A ring of 25 squares around 2/5 of a flux quantum

· · A B C D E ·
· · F ○ ○ ○ G H
· · I ○ J K L M
· N O P Q R S ·
T U V W X Y · ·

A flux f = 2/5 threads the hole ○, and the lettered unit squares are field-free, with Neumann walls. Bound the lowest eigenvalue λ₁ of the continuum magnetic Laplacian.

Bounds, including those on the difference between two levels, are rounded outwards (lower ones down, upper ones up). Gaps and that difference come from the printed bounds.

For an upper bound, let ψ have constant modulus, and let its phase change only across the strips from the hole to the outside: B, C, D, F and I of length 1; GH and PW of length 2; JQX and KRY of length 3; JKLM of length 4. They cross at right angles in J and K, and add like resistors, to Σ1/length = 83/12, so λ₁ ≤ (4π/5)²/(25×83/12) ≤ 0.0366.

From below, split ψ into its means on the squares and a remainder, which costs at least π². That gives 1/λ₁ ≤ 1/a + 1/π², where a is the lowest level of the squares' graph Laplacian, with the phase 4π/5 on OP and VW. Less 0.0189, that matrix has these Gaussian pivots:

square | neighbours | diagonal | pivot
A | B F | 1.9811 | 1.981
B | A C | 1.9811 | 1.476
C | B D | 1.9811 | 1.304
D | C E | 1.9811 | 1.214
E | D G | 1.9811 | 1.157
F | A I | 1.9811 | 1.117
G | E H L | 2.9811 | 2.086
H | G M | 1.9811 | 1.502
I | F O | 1.9811 | 1.068
J | K Q | 1.9811 | 1.981
K | J L R | 2.9811 | 2.476
L | G K M S | 3.9811 | 2.934
M | H L | 1.9811 | 0.715
N | O U | 1.9811 | 1.981
O | I N P V | 3.9811 | 2.524
P | O Q W | 2.9811 | 2.585
Q | J P R X | 3.9811 | 2.965
R | K Q S Y | 3.9811 | 2.947
S | L R | 1.9811 | 0.770
T | U | 0.9811 | 0.981
U | N T V | 2.9811 | 1.338
V | O U W | 2.9811 | 1.375
W | P V X | 2.9811 | 1.376
X | Q W Y | 2.9811 | 1.379
Y | R X | 1.9811 | 0.00038

All 25 are positive, so a > 0.0189 and λ₁ ≥ 0.0188. On Crouzeix–Raviart triangles of diameter h:

h | edges | Liu's bound | linear Ritz | gap/Ritz | time
1 | 168 | 0.0205 | 0.0245 | 16% | 20 ms
1/2 | 636 | 0.0215 | 0.0231 | 6.9% | 40 ms
1/4 | 2472 | 0.02196 | 0.02259 | 2.8% | 0.1 s
1/8 | 9744 | 0.02214 | 0.02240 | 1.2% | 0.4 s

Given Liu's bound on a higher level, Lehmann–Goerisch with quartic elements encloses two.

f | graph bound | given | λ₁ | λ₂ | strips' bound
1/12 | 0.000974 | λ₃ ≥ 0.211 | 0.001149 to 0.001150 | 0.1532 to 0.1533 | π²/6225 ≤ 0.00159
1/6 | 0.00383 | λ₃ ≥ 0.232 | 0.004535 to 0.004537 | 0.1330 to 0.1331 | 4π²/6225 ≤ 0.00635
1/4 | 0.00841 | λ₃ ≥ 0.253 | 0.009929 to 0.009930 | 0.1130 to 0.1131 | 3π²/2075 ≤ 0.0143
1/3 | 0.0141 | λ₃ ≥ 0.271 | 0.01674 to 0.01675 | 0.09536 to 0.09537 | 16π²/6225 ≤ 0.0254
2/5 | 0.0188 | λ₃ ≥ 0.281 | 0.02226 to 0.02227 | 0.08416 to 0.08417 | 192π²/51875 ≤ 0.0366
5/12 | 0.0198 | λ₃ ≥ 0.283 | 0.02346 to 0.02347 | 0.08198 to 0.08199 | π²/249 ≤ 0.0397
1/2 | 0.0225 | λ₃ ≥ 0.288 | 0.02664 to 0.02665 | 0.07656 to 0.07657 | 12π²/2075 ≤ 0.0571

At f = 1/2 they avoid crossing by 0.0499 to 0.0500, and the lower quartic state has these probabilities, in percent and uncertified:

  ·   · 0.5 0.1 0.2 1.0 2.2   ·
  ·   · 1.5   ○   ○   ○ 3.4 3.9
  ·   · 3.2   ○ 5.5 5.1 4.6 4.3
  · 5.1 4.8 5.2 5.5 5.4 5.1   ·
5.7 5.5 5.4 5.5 5.6 5.7   ·   ·